Temple and Schur bounds for Mn₅ as a 5-site fragment of the face-centred cubic lattice

Sites 1, 3 are Mn³⁺ (s = 2); sites 2, 4, 5 are Mn⁴⁺ (s = 3/2). H = Σ J Sᵢ·Sⱼ over 5 bonds (model values, cm⁻¹):
J = 30 on 1–4, 2–4, 4–5
J = 25 on 3–4
J = −8 on 1–3
Bound E(S), the lowest energy of total spin S, and find the ground state's spin.

Bounds are rounded outwards (lower ones down, upper ones up), and the squared elements w and the terms of Schur's sum are rounded up. Errors and differences come from the printed numbers.

With S(…) summing spins, H is H₀ = −8 S₁·S₃ + 30 S(1,2,3,5)·S₄ plus V = −5 S₃·S₄. If S(1,3), S(1,3,5) and S(1,2,3,5) have spins a, b and c, H₀ has Kambe's levels ε = −4 a(a+1) − 15 c(c+1) + 15 S(S+1) − 8.25. Also −5 S₃·S₄ ≥ −5×2×(3/2) = −15.

By Weyl, a sector's nth level is at least its nth ε − 15; ρ is this bound for n = 2. Its first Kambe state has ⟨H⟩ = η ≥ E, where each bond of V adds J × projection factors × the dot product of the groups it joins. V's squared elements w to other states follow from 6j symbols, and only nonzero ones are listed. Temple gives E ≥ η − Σw/(ρ − η) if η < ρ. The Schur complement gives E ≥ L if L < ρ and Σ w/(ε − 15 − L) ≤ η − L.

S = 11/2, 20 multiplets: (a, b, c) = (4, 11/2, 7) at ε = −392, (4, 9/2, 6) at −182, (4, 11/2, 6) at −182, (3, 9/2, 6) at −150, …
  η = −392 − 5×(2/7)×(−12) = −2624/7, between −374.8572 and −374.8571, and ρ = −197.
  To (4, 9/2, 6) at −182: w = 5²×135/364 < 9.272
  To (4, 11/2, 6) at −182: w = 5²×135/637 < 5.299
  To (3, 9/2, 6) at −150: w = 5²×495/364 < 34
  Temple: E ≥ −374.8572 − 48.571/177.8571 ≥ −375.131.
  Schur: L = −375.101 works, as 9.272/178.101 + 5.299/178.101 + 34/210.101 ≤ 0.0521 + 0.0298 + 0.1619 = 0.2438 ≤ 0.2438.

S = 9/2, 32 multiplets: (a, b, c) = (4, 9/2, 6) at ε = −347, (4, 11/2, 6) at −347, (3, 9/2, 6) at −315, (4, 7/2, 5) at −167, …
  η = −347 − 5×(41/132)×(−21/2) = −29101/88, between −330.6932 and −330.6931. The lowest ε is degenerate, so Weyl's E ≥ −362 stands.

Diagonalization certifies −375.078404 ≤ E(11/2) ≤ −375.078403. Errors from that upper end, relative to η − E ≈ −374.8571 + 375.078403 = 0.221303, with Schur and Ritz keeping the lowest Kambe states exactly:
  Weyl: ≥ −407 (14424%)
  Temple: ≥ −375.131 (24%)
  1 state: ≥ −375.101 (10%), ≤ −374.8571 (100%)
  3 states: ≥ −375.094 (7.0%), ≤ −374.929 (68%)
  7 states: ≥ −375.078414 (<0.01%), ≤ −375.07812 (0.13%)

For other spins Weyl gives E(7/2) ≥ −317 from (4, 7/2, 5), E(5/2) ≥ −272 from (4, 5/2, 4), E(3/2) ≥ −227 from (4, 5/2, 3), and no less for the rest. So S = 11/2 is lowest, by between −362 + 375.078403 = 13.078403 and −330.6931 + 375.078404 = 44.385304 cm⁻¹.